Delsarte–Yudin and Cohn–Woo three-point bounds for 9 axes on ℝP² with the logarithmic repulsion −ln r

N = 9 undirected axes in ℝ³ act as classical particles. Two at an angle θ have the distance r = sin θ. The energy E sums −ln r over all 36 pairs, and E₀ is its minimum.

Bounds are rounded outwards (lower ones down, upper ones up). The percentages that pairs and triples leave or close come from the printed bounds.

With t = cos²θ, a pair has f(t) = −½ ln(1 − t). The zonal polynomials of ℝP² are P₁ = (3t − 1)/2, P₂ = (35t² − 30t + 3)/8, P₃ = (231t³ − 315t² + 105t − 5)/16, P₄ = (6435t⁴ − 12012t³ + 6930t² − 1260t + 35)/128, … By the addition theorem, each structure factor S_k = 1 + (2/9) Σ_pairs P_k(t) is a sum of squares. For h = Σ c_k P_k,
E = 40.5 c₀ − 4.5 h(1) + Σ_pairs (f − h) + 4.5 Σ_(k≥1) c_k S_k,
so E₀ ≥ 40.5 c₀ − 4.5 h(1) if h ≤ f and c₁, c₂, … ≥ 0.

Where should h touch f? The uniform moments are ⟨t^j⟩ = 1/3, 1/5, 1/7, … If S₁ to S_m vanished, a particle's 8 partners would have Σ t^j = 9⟨t^j⟩ − 1 = 2, 4/5, 2/7, … up to j = m. Rule m, the Gauss or Radau quadrature for these sums, puts w partners at each root t of a polynomial. As f's derivatives are nonnegative, its Hermite interpolant there is an h ≤ f. Each has c_k ≥ 0, and proves E₀ ≥ 4.5 Σ w f. The last column is the rule's own 1 + Σ w P_(m+1)(t), which no real configuration can make negative. All entries are calculated from the unrounded t and w.
m | polynomial | t (w) | f(t) | lower bound | S_(m+1)
1 | 4t − 1 | 1/4 (8) | 0.1438 | 5.178 | −1.3
2 | t(5t − 2) | 0 (3), 2/5 (5) | 0, 0.2554 | 5.7467 | 0.49
At m = 3, 35t² − 10t − 1 has a root outside (0, 1). Rule 2 has S₄ = 3.2, S₅ = −0.59, S₆ = 0.84, S₇ = 1.4, S₈ = 1.9. Imposing S_k ≥ 0 up to k = 14 gives 5.7572.

For an explicit h of degree 2, round the nodes to 0, 0.4, 0.4 (doubled where h is tangent). Calculated unrounded and shown to 5 decimals, f's divided differences are
order 0: 0, 0.25541, 0.25541
order 1: 0.63853, 0.83333
order 2: 0.487
h = 0.63853t + 0.487t(t − 0.4)
= 0.44373t + 0.487t²
= 0.24531 + 0.57411 P₁ + 0.11132 P₂.
Here f − h = t(t − 0.4)² f⁽³⁾(ξ)/6 ≥ 0, h(1) = 0.9307 and E₀ ≥ 5.746.

Could real particles follow rule 2? Call its shells A, B. The polynomials ℓ_a = Σ ℓ_ak P_k that are 1 on shell a and 0 on the others are 0.1667 − 1.6667 P₁, 0.8333 + 1.6667 P₁. Sums of their products would be uniform averages, so a pair in shell c, at t, would carry 9 Σ ℓ_ak ℓ_bk P_k(t)/n_k − ℓ_a(1)δ_bc − ℓ_b(1)δ_ac triangles with the other sides a and b, where n_k = 1, 5 counts harmonics. The table uses the unrounded t and ℓ.
ab on c | Gram determinant (best signs) | count
AA on A | 1 | 0.75
AB on A | 0.6 | 1.25
BB on A | 0.2 | 3.75
AA on B | 0.6 | 0.75
AB on B | 0.2 | 2.25
BB on B | 0.306 | 1.75
The counts aren't all integers.

For three distinct particles x, y, z let u = x·y, v = x·z, p = y·z − uv and q = (1 − u²)(1 − v²). The zonal polynomials of the azimuths about x become Q₀ = 1, Q₁ = p, Q₂ = 2p² − q, Q₃ = 4p³ − 3pq, Q₄ = 8p⁴ − 8p²q + q², Q₅ = 16p⁵ − 20p³q + 5pq², … Averaged over triples, for i, j of the parity of k, M_k[i, j] = 7⟨u^i v^j Q_k⟩ + ⟨u^(i+j) (1 − u²)^k⟩ is positive semidefinite, by the same addition theorem, and the Gram determinant requires q ≥ p². A semidefinite program adds this up to total degree D, and interval arithmetic verifies its bound.
D | moments | nearest shells t (w) with w > 0.06, uncertified | lower bound | seconds
8 | 14 | 0.01 (3.2), 0.41 (4.8) | no gain | 0.2
12 | 33 | 0.01 (2.8), 0.16 (0.7), 0.42 (4.4) | 5.7705 | 0.7
16 | 63 | 0 (2), 0.06 (1.2), 0.29 (1.3), 0.44 (3.5), 0.6 (0.1) | 5.7891 | 0.8
20 | 107 | 4×10⁻⁵ (2), 0.05 (1.1), 0.18 (0.7), 0.41 (3.8), 0.53 (0.6) | 5.7911 | 4.7
24 | 168 | 0.003 (2.1), 0.08 (1.3), 0.31 (0.8), 0.42 (3.3), 0.53 (0.4) | 5.7918 | 44
At D = 24 the partners aren't all resolved into sharp shells. Each t is a group's mean, and the rms spread about the means is 0.03.

The best of 1000 numerical descents has, numerically, the point group D3d, 3 kinds of site (3 + 3 + 3) and the Delaunay coordinations 5 (×6), 6 (×3). Its pairs lie at t = 0.00065 (×3), 0.00146 (×6), 0.02406 (×3), 0.17258 (×3), 0.29168 (×6), 0.38747 (×3), 0.40312 (×6), 0.47989 (×3), 0.54552 (×3), where f = 0.0003242, 0.0007328, 0.01218, 0.09472, 0.1724, 0.2451, 0.2580, 0.3269, 0.3943 (at the unrounded t). Its verified energy gives 5.7918 ≤ E₀ ≤ 5.8075. Random positions average 11.047, so the correlation energy (the amount that the upper bound saves) is 5.240. Pairs alone leave 0.96% of the correlation energy. Triples close 0% of that at D = 8, 26.4% at D = 12, 63.4% at D = 16, 67.4% at D = 20 and 68.8% at D = 24, leaving 0.30%.

At D = 16 the gain over pairs (uncertified) falls to under 1% without M₁, 17% without M₂, under 1% without M₃, 56% without M₄ and 34% without M₅. It stays above 95% without any one of q ≥ p² and M₀. These tests don't cover the other constraints. At D = 24, S₁ to S₆ are 0.00089, 0.013, 0.73, 2.5, 0.27, 0.50 in the relaxed optimum and 0.0027, 0.0036, 0.81, 2.4, 0.086, 1.1 in the trial. On the trial, the certificate's slack comes from M₅ (64%), penalized triangles (12%), M₁ (8%), M₄ (6%) and smaller terms (10%). No pair's slack can exceed the gap, so interval bounds on it show that a ground state has every r ≥ 0.25.